The best shape of cluster for the Hubbard model on the stacked Lieb lattice at n = 1/2

Spin-½ electrons move on an infinite three-dimensional lattice with sites A, B and C in each cell. Each cell's bonds, with the far end's cell offset in brackets, are of three types:
  α: A–B, A–C, B–A(1,0,0), C–A(0,1,0)
  β (between layers): A–A(0,0,1)
  γ (between layers): B–B(0,0,1), C–C(0,0,1)
Coordination numbers are 6 for A, and 4 for B and C.

  H = −Σ_bonds t T_ij + Σ_sites U d_i,

with T_ij = Σ_σ (c†_iσ c_jσ + h.c.), n_i = n_i↑ + n_i↓ and d_i = n_i↑ n_i↓. Here t = 1 and U = 12. There are n = 1/2 electrons per site, or 3/2 per cell, and e is the ground-state energy per site.

Which of these clusters of six sites gives the highest lower bound on e? Sites are named by position, so B100 is site B of cell (1,0,0).
  (a) A000 A001 A002 A003 B003 B004
  (b) A000 B000 C000 B001 A010 A011
  (c) B011 B012 C100 A110 A111 C111
  (d) B011 B012 C101 A110 A111 C111
  (e) A000 A001 B001 C001 B002 C002
  (f) A000 B000 A001 B001 B002 A100
  (g) A000 B000 A001 B001 A100 A101
  (h) A000 B000 A001 B001 A002 B002
  (i) A000 B000 C000 A001 B001 C001

Bounds are rounded outwards (lower ones down, upper ones up). Gaps come from the printed numbers.

Averaging a ground state over the lattice's symmetries keeps its energy and gives equivalent terms equal means. The equivalent sites are B ~ C. So if a cluster operator h has the same total coefficient, for each type of term, as one cell of H − μ Σ n_i, then 3e − 1.5μ = ⟨h⟩, which is at least the lowest level λ of h over all sectors of particle number and Sᶻ. Each bound has its own best μ, and a cluster's means refer to a mixture of the lowest states of h with the right density. A cell has four α bonds, one β bond and two γ bonds, so with the sites numbered as listed, equal weights are:
cluster | bonds | shape | weight of a bond (α, β, γ) | of a site (A, B)
(a) | α 45, β 12 23 34, γ 56 | path | 4, 1/3, 2 | 1/4, 1
(b) | α 12 13 35, β 56, γ 24 | path | 4/3, 1, 2 | 1/3, 2/3
(c) | α 15 34 56, β 45, γ 12 | tree | 4/3, 1, 2 | 1/2, 1/2
(d) | α 15 35 56, β 45, γ 12 | tree | 4/3, 1, 2 | 1/2, 1/2
(e) | α 23 24, β 12, γ 35 46 | tree | 2, 1, 1 | 1/2, 1/2
(f) | α 12 26 34, β 13, γ 24 45 | 4-ring, two dangling sites | 4/3, 1, 1 | 1/3, 2/3
(g) | α 12 25 34 46, β 13 56, γ 24 | two 4-rings | 1, 1/2, 2 | 1/4, 1
(h) | α 12 34 56, β 13 35, γ 24 46 | two 4-rings | 4/3, 1/2, 1 | 1/3, 2/3
(i) | α 12 13 45 46, β 14, γ 25 36 | two 4-rings | 1, 1, 1 | 1/2, 1/2

Upper bounds come from trial states. Uncorrelated sites, filled at random so as to minimize just the on-site terms, have energy 0. A Hartree–Fock state (local spins up to 0.23, a net spin of 0.13 per site) gives e ≤ −0.8992. Separate rods holding 5/7 of the bonds, in matrix-product states of bond dimension 120, give e ≤ −0.9186. A gap is the distance from a lower bound to −0.9186, relative to the energy 0.9186 gained over the uncorrelated sites.

Each bound is at its best μ. N lists the particle numbers in one optimal mixture, with uncertified probabilities.
cluster | equal weights | optimized weights | gap | N | seconds
(a) | −2.4173 | −1.9161 | 109% | 3 (0.83), 4 (0.16), others (0.01) | 0.6
(b) | −1.9026 | −1.8623 | 103% | 3 (0.95), 4 (0.05) | 0.4
(c) | −1.9117 | −1.7806 | 94% | 2 (0.013), 3 (0.974), 4 (0.013) | 0.4
(d) | −1.8908 | −1.6856 | 83% | 3 | 0.4
(e) | −1.9042 | −1.7378 | 89% | 3 | 0.4
(f) | −1.7213 | −1.6487 | 79% | 3 (0.99), others (0.01) | 0.5
(g) | −1.6062 | −1.6062 | 75% | 3 | 0.2
(h) | −1.7401 | −1.7160 | 87% | 3 (0.96), 4 (0.04) | 0.4
(i) | −1.6318 | −1.6318 | 78% | 3 | 0.2

Cluster (g) is best either way. Reweighting helps (a) most, by 0.5012.

The weights of (a), at μ = −1.92, round to
  h = −4 T_45 − 0.32 T_23 − 0.68 T_34 − 2 T_56 + 0.38 d_2 + 1.67 d_3 + 9.95 d_4 + 18.52 d_5 + 5.48 d_6 + 0.09 n_2 + 0.12 n_3 + 1.71 n_4 + 3.08 n_5 + 0.76 n_6.
With 0, 1, 2, … electrons the lowest levels are about 0.00, −2.35, −2.869, −2.869, −2.869, −2.868, −2.68, −1.86, −0.08, 3.40, 9.89, 24.30, 47.52. The proved minimum gives e ≥ [−2.8686 − 1.92 × 1.5]/3 = −1.9162. A separate certificate, not shown, has less rounded coefficients, and its own minimum over all particle numbers gives −1.9161.

For (g) the weights, at μ = −0.52, round to
  h = −4(T_12 + T_25 + T_34 + T_46)/4 − (T_13 + T_56)/2 − 2 T_24 + 12(d_1 + d_3 + d_5 + d_6)/4 + 24(d_2 + d_4)/2 + 0.52(n_1 + n_3 + n_5 + n_6)/4 + 1.04(n_2 + n_4)/2.
The levels are about 0.00, −2.44, −3.88, −4.039, −3.88, −2.91, −1.59, 1.34, 4.72, 8.31, 12.43, 24.42, 39.12. The proved minimum gives e ≥ [−4.0386 − 0.52 × 1.5]/3 = −1.6062.

The gap 0.6876 of (g) splits among the terms of H by the difference of their uncertified means:
term | coefficient per site | mean in the bound | in the best trial state | part of the gap
T_ij on α bonds | −4/3 | 0.6415 | 0.3000 | 0.455
T_ij on β bonds | −1/3 | 0.9352 | 0.5249 | 0.137
T_ij on γ bonds | −2/3 | 0.8782 | 0.6312 | 0.165
d_i on A | 4 | 0.0130 | 0.0075 | −0.022
d_i on B and C | 8 | 0.0118 | 0.0059 | −0.047

Two shapes can share H, each adding its own λ. Pairing (g) with (h) gives −1.5557, with (f) −1.5826, with (a) −1.5971 and with (i) −1.5995, and pairing it with (b), (c), (d) or (e) gains nothing at this precision.

Result: −1.5557 ≤ e ≤ −0.9186, a gap of 69%. The lower bound comes from pairing (g) with (h), by a separate certificate that is not shown. The best mean-field energy found, −0.8992, is too high by 0.0194 to 0.6565.

With U set to zero, the optimized bounds become (a) −2.2979, (b) −2.2173, (c) −2.1421, (d) −2.0034, (e) −2.0912, (f) −1.9849, (g) −1.9429, (h) −2.0641 and (i) −1.9429, so now (g) and (i) tie for best.